A ground-state bootstrap for a spin-½ chain with XZX, XZ and ZX terms

Each site n ∈ ℤ has a spin ½, with Pauli matrices Xₙ, Yₙ, Zₙ, and

H = Σₙ [XₙZₙ₊₁Xₙ₊₂ − 0.5 (XₙZₙ₊₁ + ZₙXₙ₊₁)].

Without a trial state, bound ⟨XₙZₙ₊₁⟩ and the energy per site, e, in every translation-invariant ground state.

Bounds are rounded outwards (lower ones down, upper ones up). Widths and percentages come from the printed bounds.

A ground state is stationary and no local operator A can lower its energy, so ⟨[H, A]⟩ = 0 and ⟨A†[H, A]⟩ ≥ 0. Here

[H, Xₙ] = 2i(−0.5Xₙ₋₁Yₙ − 0.5YₙXₙ₊₁ + Xₙ₋₁YₙXₙ₊₁),
[H, Yₙ] = 2i(0.5Xₙ₋₁Xₙ − 0.5Zₙ₋₁Zₙ + 0.5XₙXₙ₊₁ − 0.5ZₙZₙ₊₁ + Xₙ₋₂Zₙ₋₁Zₙ − Xₙ₋₁XₙXₙ₊₁ + ZₙZₙ₊₁Xₙ₊₂),
[H, Zₙ] = 2i(0.5Zₙ₋₁Yₙ + 0.5YₙZₙ₊₁ − Xₙ₋₂Zₙ₋₁Yₙ − YₙZₙ₊₁Xₙ₊₂).

A semidefinite program over locally translation-invariant density matrices on four spins gives only ⟨XₙZₙ₊₁⟩ ≥ −0.708. Each line adds one equation, or the real part of one inequality, rescaled and with its strings translated to the origin. It was picked for its gain and brevity, from up to 12 violated ones tried at that step. Its value at the previous optimum and the program's new bound follow.
- A = X₂ + iX₁Y₂: ⟨2X₁ + 2X₁Z₂ + Z₁X₂ − X₁X₃ − 3X₁Z₂X₃⟩ ≥ 1 (was −1.41), and now ⟨XₙZₙ₊₁⟩ ≥ −0.618.
- A = X₁Y₂X₃: ⟨X₁ − X₁X₂ + X₁Y₂Y₃X₄⟩ = 0 (was 0.60), and now ⟨XₙZₙ₊₁⟩ ≥ −0.476.
- A = X₁ + iX₁Y₂ + X₁Z₂: ⟨Z₁ − X₁X₂ + 3X₁Z₂ − Z₁X₂ + X₁X₂X₃ − 3X₁Z₂X₃ + 2X₁Z₂Z₃ − Z₁Z₂X₃⟩ ≥ 0 (was −1.38), and now ⟨XₙZₙ₊₁⟩ ≥ −0.418.
- A = 2X₁X₂ + 2iX₁Y₂ + iY₁X₂: ⟨24X₁ − 21X₁Z₂ − 15Z₁X₂ − 24X₁X₃ − 4X₁Z₃ − 4Z₁X₃ + 36X₁Z₂X₃ + 8X₁Z₂Z₃ + 4Z₁Z₂X₃⟩ ≤ 0 (was 7.44), and now ⟨XₙZₙ₊₁⟩ ≥ −0.405.

Starting afresh from ⟨XₙZₙ₊₁⟩ ≤ 0.708:
- A = Y₁X₂ − 2iZ₁X₂: ⟨4Z₁ − 7X₁Z₂ + 11Z₁X₂ − 8X₁Z₂X₃⟩ ≥ 0 (was −4.95), and still ⟨XₙZₙ₊₁⟩ ≤ 0.708.
- A = 2Y₁ − 2iZ₁ + Y₁X₂: ⟨20Z₁ − 11X₁Z₂ − Z₁X₂ + 4Z₁X₃ − 40X₁Z₂X₃ + 4Z₁X₂X₃ − 8X₁Z₂X₄ − 8X₁Z₂X₃X₄⟩ ≥ 0 (was −8.30), and now ⟨XₙZₙ₊₁⟩ ≤ 0.685.
- A = X₁Y₂: ⟨X₁ − 2X₁X₂ + X₁X₂X₃ − X₁Y₂Y₃ − X₁Z₂Z₃ + 2X₁Z₂Z₃X₄⟩ = 0 (was 0.61), and now ⟨XₙZₙ₊₁⟩ ≤ 0.681.
- A = X₁Y₂X₃: ⟨X₁ − X₁X₂ + X₁Y₂Y₃X₄⟩ = 0 (was −0.34), and now ⟨XₙZₙ₊₁⟩ ≤ 0.667.

Starting afresh from e ≤ 1.339:
- A = Y₂ − iX₁X₂: ⟨2X₁ + 2X₁Z₂ − Y₁Y₂ + 2Z₁X₂ − X₁X₃ + 2X₁Y₂Y₃ − 5X₁Z₂X₃⟩ ≥ 1 (was −8.47), and now e ≤ 0.197.
- A = 2X₁ + Z₂ + 2iY₁X₂: ⟨16X₁ + 5X₁Z₂ + 4Y₁Y₂ + 17Z₁X₂ − 8X₁X₃ + 8X₁X₂Z₃ − 8X₁Y₂Y₃ − 28X₁Z₂X₃⟩ ≥ 8 (was −9.42), and now e ≤ 0.075.
- A = X₂ + X₁X₂ + iX₁Y₂: ⟨Z₁ + 3X₁Z₂ + X₁X₃ − 4X₁Z₂X₃ − X₁Z₂Z₃⟩ ≥ 1 (was −2.32), and now e ≤ 0.014.

The state may be averaged over complex conjugation and over the Pauli strings that commute with H, which settles many equations. With the remaining ones that fit the window (for single strings A within it), and the inequalities of all A on k adjacent spins, the bounds are as follows. Widths are those of e, relative to the estimate |e| ≈ 1.3373 from the trial state below.

spins | k | equations | ⟨XₙZₙ₊₁⟩ | e | width / |e| | time
3 | 1 | 1 | −0.698 to 0.707 | −1.379 to 0.001 | 103% | 0.07 s
4 | 2 | 6 | −0.257 to 0.569 | −1.339 to −0.179 | 87% | 0.1 s
5 | 3 | 28 | 0.5122 to 0.5134 | −1.33734 to −1.33669 | 0.049% | 2 s
6 | 3 | 120 | 0.51277 to 0.51315 | −1.33733 to −1.33695 | 0.028% | 29 s

A matrix-product state of bond dimension 8 has ⟨XₙZₙ₊₁⟩ = 0.5130 and proves e ≤ −1.3373. On five spins:

conditions | ⟨XₙZₙ₊₁⟩
equations only | −0.514 to 0.514
equations, k = 1 | −0.387 to 0.514
equations, k = 2 | −0.147 to 0.514
equations, k = 3 | 0.5122 to 0.5134
e ≤ −1.3373 only | 0.5098 to 0.5165
equations, k = 3, e ≤ −1.3373 | 0.51293 to 0.51327

The interval from commutators, of width 0.0012, is 5.6 times narrower than the one from the trial energy, of width 0.0067. Without a trial state, the best bounds are 0.51277 ≤ ⟨XₙZₙ₊₁⟩ ≤ 0.51315 and −1.33733 ≤ e ≤ −1.33695. They come from the first table's row for six spins. The programs' certificates are not printed.